The ground-state spin of Mn₈ as a triakis tetrahedron

All 8 sites are Mn³⁺ (s = 2). H = Σ J Sᵢ·Sⱼ over 18 bonds (model values, cm⁻¹):
J = 20 on 2–4, 2–6, 2–7, 4–6, 4–7, 6–7
J = 6 on 1–2, 1–4, 1–7, 2–3, 2–8, 3–4, 3–6, 4–5, 5–6, 5–7, 6–8, 7–8
Without diagonalizing, which total spin from 0 to 16 has the least energy E(S)? M is the total Sᶻ.

Bounds are rounded outwards (lower ones down, upper ones up). Differences and the percentage come from the printed bounds.

Lieb–Mattis fails on the loop 1–2–4–1, with its 3 antiferromagnetic bonds. A best collinear state turns 2, 3, 5, 7 down and frustrates 1–4, 2–3, 2–7, 4–6, 5–7, 6–8, for an energy −768 + 2×256 = −256 and |M| = 0.

S(A) sums the spins on the sites A, and a ⊗ b → c gives the sizes of two spins and of their sum. In a coupled state Sᵢ acts as gᵢS(A) (projection theorem), with g = 1 at first. Joining A to B adds the energy K times the product S(A)·S(B), where K = Σ J gᵢgⱼ over the bonds between them:
  Align S(1,4,6,8) to 8: g = 1/4, inner bonds 2×6×4 + 20×4 = 128.
  Align S(2,3,5,7) to 8: g = 1/4, inner bonds 2×6×4 + 20×4 = 128.
  S(1,4,6,8) with S(2,3,5,7), 8 ⊗ 8 → 0: product (0 − 72 − 72)/2 = −72, K = 8×6×(1/4)×(1/4) + 4×20×(1/4)×(1/4) = 8, energy −576.
So min E ≤ 2×128 − 576 = −320, with S = 0. A matrix-product state certifies E(0) ≤ −323.78. Any sector with a lower bound above that is out.

Split H − 44M into solvable pieces, whose minima add up to a lower bound. M′ is a piece's own M:
  2 S₂·S(1,3,8) − 12M′ is least at 2 ⊗ 6 → 5: 2×(−9) − 12×5 = −78; likewise S₄·S(1,3,5), S₆·S(3,5,8) and S₇·S(1,5,8)
  2 S(1,2,4,7)² − 8M′ is least at spin 1: 2×2 − 8×1 = −4; likewise S(2,3,4,6)², S(2,6,7,8)² and S(4,5,6,7)²
  6 S(2,4,6,7)² − 8M′ is least at spin 0: 6×0 − 8×0 = 0
Bonds in several pieces get their full J: 4 + 2 = 6 on 1–2; 12 + 2×4 = 20 on 2–4 (and bonds equivalent by symmetry). The pieces' fields total 3×12 + 8 = 44 on 1, 3, 5, 8; 12 + 4×8 = 44 on 2, 4, 6, 7. Subtract the squares' s(s+1) terms, 336. The sum is −4×78 − 4×4 − 336 = −664, so at M = S, E(S) ≥ −664 + 44S. That reaches −323.78 at S ≈ 7.73, and excludes S ≥ 8.

A moment bound minimizes ⟨H⟩ requiring only ⟨O†O⟩ ≥ 0 for spin polynomials O of a given degree (at degree 3, scalars and vectors on connected sites), and that S² acts as S(S+1) in the moments used. Optimality adds two facts about a sector's lowest state: ⟨[H, Sᵢ·Sⱼ×Sₖ]⟩ = 0, and ⟨[O, [H, O]]⟩ ≥ 0 for O = Σ c Sᵢ·Sⱼ. Certified bounds on E(S) (costs are for S = 0), with a dash where one wasn't run:
S | multiplets | degree 1 (4 moments, <0.1 s) ≥ | degree 2 (36, <0.1 s) ≥ | + optimality (36, <0.1 s) ≥ | + degree 3 (211, 2 s) ≥ | trial ≤
0 | 1085 | −384.01 | −324.25 | −324.25 | −324.25 | −323.78
1 | 3080 | −383.13 | −324.01 | −324.01 | −323.34 | −323.10
2 | 4600 | −381.28 | −323.47 | – | – | –
3 | 5460 | −378.24 | −322.49 | – | – | –
4 | 5620 | −373.59 | −320.83 | – | – | –
5 | 5180 | −366.64 | −317.51 | – | – | –
6 | 4340 | −356.18 | −308.28 | – | – | –
7 | 3325 | −340.11 | −289.60 | – | – | –
At S = 0 the degree 3 minimization didn't converge, so the previous column's bound is repeated.
The spins not listed are already excluded.

Degree 1 removes none; degree 2 removes S = 2 to 7; optimality removes none; degree 3 removes S = 1. E(0) is enclosed to 0.47 cm⁻¹ (0.15% of 323.78). So the ground state has S = 0, as the collinear state suggests. The lowest level of another spin lies between −323.47 + 323.78 = 0.31 and −323.1 + 324.25 = 1.15 cm⁻¹ higher.

Uncertified, symmetrized ⟨Sᵢ·Sⱼ⟩ at S = 0 in the last relaxation (trial state in brackets), for one bond of each symmetry class: −1.50 (−1.50) on 1–2, −1.80 (−1.80) on 2–4.